Partition function of an Ising spin glass on a 3×4 cylinder

Spins σ = ±1 on sites a to l have H = −ΣJσσ′ over 21 bonds.
J = 1: ai, cd, ck, ij
J = −1: ab, ae, bc, bf, bj, cg, dh, ei, fg, fj, gh
J = 3: ef, hl, kl
J = −3: dl, gk, jk
Bound ln Z at kT = 3.

Bounds are rounded outwards (lower ones down, upper ones up), and the gaps between them come from the printed numbers.

As a trial state, keep only the tree ab, ai, cg, dl, ef, ei, fj, gk, hl, jk, kl. Correlations multiply along it, with t₁ = tanh(1/3) = 0.3215 and t₃ = tanh(1) = 0.7616, so the other bonds' J⟨σσ⟩ are: ae via i, t₁²; bc via aiefjkg, −t₁⁵t₃³; bf via aie, −t₁³t₃; bj via aief, t₁⁴t₃; cd via gkl, −t₁t₃³; ck via g, t₁t₃; dh via l, t₃²; fg via jk, t₁t₃²; gh via kl, t₃³; ij via ef, t₁²t₃. Gibbs–Bogoliubov adds (t₁² + t₁t₃ + t₃² + t₁²t₃ + t₁t₃² + t₃³ − t₁³t₃ − t₁t₃³ + t₁⁴t₃ − t₁⁵t₃³)/T to 12 ln 2 + 5 ln cosh(1/3) + 6 ln cosh(1), so ln Z ≥ 11.684. Retuning the tree's correlations gives 11.844, with fj moving most, to −0.63.

If a random tree contains each bond with probability ρ, then H is the mean of tree models with couplings J/ρ, and convexity bounds ln Z from above. With the two trees
ab, ai, bc, bf, ck, dh, ei, gk, hl, jk, kl
ae, bj, cd, cg, dl, ef, fg, fj, gh, ij, kl
equally likely, ln Z ≤ 12 ln 2 + (15/2) ln cosh(2/3) + (5/2) ln cosh(2) + ln cosh(1) ≤ 13.621. Weighting all spanning trees by Π|J| makes ρ = |J| times the effective resistance: it runs from about 0.34 on ck to about 0.80 on ef. The unrounded values give 13.334.

Any n sites can hold Σρ ≤ n − 1, and within that limit the best ρ evens out |J|/ρ. Taking the densest part each time, and then contracting it, gives the bonds among d, g, h, k, l, with Σ|J| = 14 for four tree bonds; then cd, cg, ck, jk, with Σ|J| = 6 for two tree bonds; then ef, with Σ|J| = 3 for one tree bond; then the rest, with Σ|J| = 10 for four tree bonds. So ln Z ≤ 12 ln 2 + 4 ln cosh(7/6) + 3 ln cosh(1) + 4 ln cosh(5/6) ≤ 13.137, whatever the signs.

Splitting Z by the relative signs of some spins merges them into one, which feels the sum of their fields. Each line bounds one branch's ln Z with its own best ρ, after any constant ΣJσσ′/T among the merged spins.
d = k: field 2c − 3g − h − 3j; 11 ln 2 + 5 ln cosh(1) + 4 ln cosh(5/6) + ln cosh(2/3) ≤ 11.254
d = −k: field 3g − h + 3j − 6l; 11 ln 2 + ln cosh(2) + 2 ln cosh(4/3) + 2 ln cosh(1) + 4 ln cosh(3/4) + ln cosh(2/3) ≤ 12.473
d = k = g: field c − f − 2h − 3j; −1 + 10 ln 2 + 3 ln cosh(1) + 4 ln cosh(3/4) + 2 ln cosh(2/3) ≤ 8.6809
d = k = −g: field 3c + f − 3j; 1 + 10 ln 2 + 4 ln cosh(1) + 4 ln cosh(5/6) ≤ 10.9194
d = −k = g: field −c − f − 2h + 3j − 6l; 1 + 10 ln 2 + ln cosh(2) + ln cosh(5/3) + 2 ln cosh(1) + 4 ln cosh(3/4) + ln cosh(2/3) ≤ 12.3732
d = −k = −g: field c + f + 3j − 6l; −1 + 10 ln 2 + ln cosh(2) + 3 ln cosh(1) + 4 ln cosh(3/4) + ln cosh(2/3) ≤ 9.7984
The table sums Z over these branches and those of further splits, giving each its own retuned tree for the lower bound. The spins are picked greedily for the upper bound, in an untimed search. Gaps are relative to ln Z − 12 ln 2, which by enumeration is 3.741.
spins merged | ln Z ≥ | ln Z ≤ | gap | time
dk | 11.841 | 12.732 | 24% | 0.1 s
dkg | 11.892 | 12.662 | 21% | 0.2 s
dkgb | 11.944 | 12.384 | 12% | 0.3 s
dkgbi | 12.015 | 12.297 | 7.5% | 0.5 s
dkgbif | 12.049 | 12.134 | 2.3% | 0.7 s
dkgbifa | 12.057 | 12.068 | 0.29% | 0.5 s
dkgbifah | 12.058 | 12.059 | 0.027% | 0.2 s

Of four rings of 3 bonds, bfj is frustrated; of nine rings of 4 bonds, abfe, bckj, cdhg and cdlk are frustrated. Enumeration gives the levels −27 (×6), −25 (×2), −23 (×4), −21 (×34), … and ln Z = 12.059. Bethe's choice ρ = 1 gives 11.739, which the bounds already show to be too low. At other temperatures, without branching, ln Z is bounded as follows.
T | tree ≥ | exact | reweighted ≤
12 | 8.53 | 8.56 | 8.67
6 | 9.19 | 9.31 | 9.67
3/2 | 19.83 | 20.04 | 22.93
3/4 | 37.50 | 37.82 | 44.70